Cutting the fluorenyl radical into fragments: lower bounds in the Hubbard model

The molecule is C₁₃H₉, with the SMILES [CH]1c2ccccc2-c2ccccc21. Its 13 carbons, numbered in that order, have one π orbital each, and the 15 bonds are 1–2–…–13, 1–13, 2–7 and 8–13. The Hamiltonian is H = −t Σ hᵢⱼ + U Σ nᵢ↑nᵢ↓, where hᵢⱼ = Σσ (c†ᵢσ cⱼσ + h.c.) hops along a bond. Here t = 1 and U = 4, so energies are in units of t.

We bound E₀, the lowest energy of this finite lattice model with 13 π electrons, using interacting pieces of at most six atoms.

Bounds are rounded outwards (lower ones down, upper ones up), unless marked “about”. Gaps and percentages come from the printed numbers.

From above, the best determinant found gives −6.630 and a matrix-product state of bond dimension 200 gives E₀ ≤ −8.302, with a hopping energy of −14.2. For a lower bound, put xᵢ = nᵢ − 1 and qᵢ = xᵢ²/2. Since Σxᵢ = 0, the on-site terms equal 4Σqᵢ, and any multiple μΣxᵢ can be subtracted. If H is cut into pieces, E₀ is at least the sum of their lowest eigenvalues, each taken over all electron numbers N and spins S (Anderson's bound).

Start with the pentagons and hexagons. Each term is shared equally among those of the three pieces that contain it. Here μ = 0. Like pieces share a row.

piece | how many | N, S | energy ≥
−(h₁₂ + h₁,₁₃ + h₇₈) − (1/2)(h₂₇ + h₈,₁₃) + 4q₁ + 2(q₂ + q₇ + q₈ + q₁₃) | 1 | 5, 1/2 | −2.961
−(h₂₃ + h₃₄ + h₄₅ + h₅₆ + h₆₇) − (1/2)h₂₇ + 2(q₂ + q₇) + 4(q₃ + q₄ + q₅ + q₆) | 2 | 6, 0 | −3.688

So E₀ ≥ −2.961 − 2×3.688 = −10.337. The pieces' ground states disagree: ⟨h₂₇⟩ is 0.40 in {1, 2, 7, 8, 13} but 0.77 in {2, 3, 4, 5, 6, 7} (the symmetry-averaged trial state has 0.90), and ⟨q₂⟩ is 0.103 in {1, 2, 7, 8, 13} but 0.130 in {2, 3, 4, 5, 6, 7} (the trial state has 0.131). Moving a little of a term to the piece where it contributes the higher energy raises the sum.

The next table tunes the shares, then adds a free-electron piece that spans the whole graph (its minimum is −Σ|one-electron levels|), and then lets overlapping pieces trade terms Sᵢ·Sⱼ, xᵢxⱼ and longer hops that cancel in the sum. Each entry has its own tuned μ.

pieces | how many | atoms in each | equal | tuned | free piece | trades | gap/hopping energy | seconds
bonds | 15 | 2 | −19.75 | −19.70 | −14.81 | −14.81 | 46% | 1.4
stars (an atom and its neighbours) | 13 | 3–4 | −11.85 | −10.35 | −10.35 | −10.30 | 14% | 2.6
connected triples | 21 | 3 | −12.94 | −11.80 | −11.50 | −11.41 | 22% | 4.8
pentagons and hexagons | 3 | 5–6 | −10.34 | −10.23 | −10.14 | −10.06 | 12% | 3.8
connected sets of four | 34 | 4 | −12.87 | −10.07 | −10.07 | −9.62 | 9.3% | 16
bonds with all their neighbours | 15 | 4–6 | −11.58 | −9.83 | −9.83 | −9.26 | 6.7% | 26

For the bonds with all their neighbours, the three steps remove 53%, 0% and 17% of the equal shares' gap. The connected sets of four end above the pentagons and hexagons, although the latter have up to six atoms. Without the free piece, the tuned bonds do worse than simply dropping U, which gives about −17.72.

Here is a whole certificate on the bonds with all their neighbours, with the shares from the column “tuned” rounded. Here μ = 0. Two pieces are left with no terms. Copies are images under the symmetry (2↔13, 3↔12, 4↔11, 5↔10, 6↔9, 7↔8). A piece's slack is its mean in the symmetry-averaged trial state less its bound.

piece | copies | N, S | energy ≥ | slack
−0.4h₁₂ − 0.6h₂₃ − 0.3(h₂₇ + h₃₄) + 0.6q₁ + 2.5q₂ + 2.1q₃ + 0.2q₄ − 0.1q₇ | 2 | 4, 0 or 6, 0 | −1.021 | 0.157
−0.5h₁₂ − 0.1h₁,₁₃ − 0.3(h₂₃ + h₂₇) + 1.4q₁ + 1.8q₂ + 0.2q₃ + 0.1q₇ − 0.1q₁₃ | 2 | 5, 1/2 | −0.809 | 0.153
−0.1h₂₃ − 0.3h₃₄ − 0.2h₄₅ − 0.1q₂ + 0.9q₃ + 1.1q₄ + 0.2q₅ | 2 | 4, 0 | −0.448 | 0.055
−0.3(h₂₇ + h₇₈) − 0.4h₅₆ − 0.7h₆₇ − 0.1q₂ + 0.4q₅ + 2.7q₆ + 2.6q₇ + 0.2q₈ | 2 | 5, 1/2 | −1.087 | 0.183
−0.1(h₂₇ + h₈,₁₃) − 0.2(h₆₇ + h₈₉) − 0.4h₇₈ + 0.1(q₆ + q₉) + 1.3(q₇ + q₈) | 1 | 6, 0 | −0.655 | 0.172
−0.4h₃₄ − 0.5h₄₅ − 0.2h₅₆ + 0.8q₃ + 2.3q₄ + 1.6q₅ − 0.2q₆ | 2 | 4, 0 | −0.747 | 0.095
−0.3h₄₅ − 0.4h₅₆ − 0.1h₆₇ + 0.4q₄ + 1.8q₅ + 1.4q₆ − 0.1q₇ | 2 | 3, 1/2 or 5, 1/2 | −0.522 | 0.082

So E₀ ≥ −2×1.021 − 2×0.809 − 2×0.448 − 2×1.087 − 0.655 − 2×0.747 − 2×0.522 = −9.923. The slacks of all copies add up to 1.622, which is this certificate's gap up to rounding, and 23% of that lies in the piece on {2, 5, 6, 7, 8} and its image. The best entry in the table of all the cuts gives −9.26 ≤ E₀ ≤ −8.302.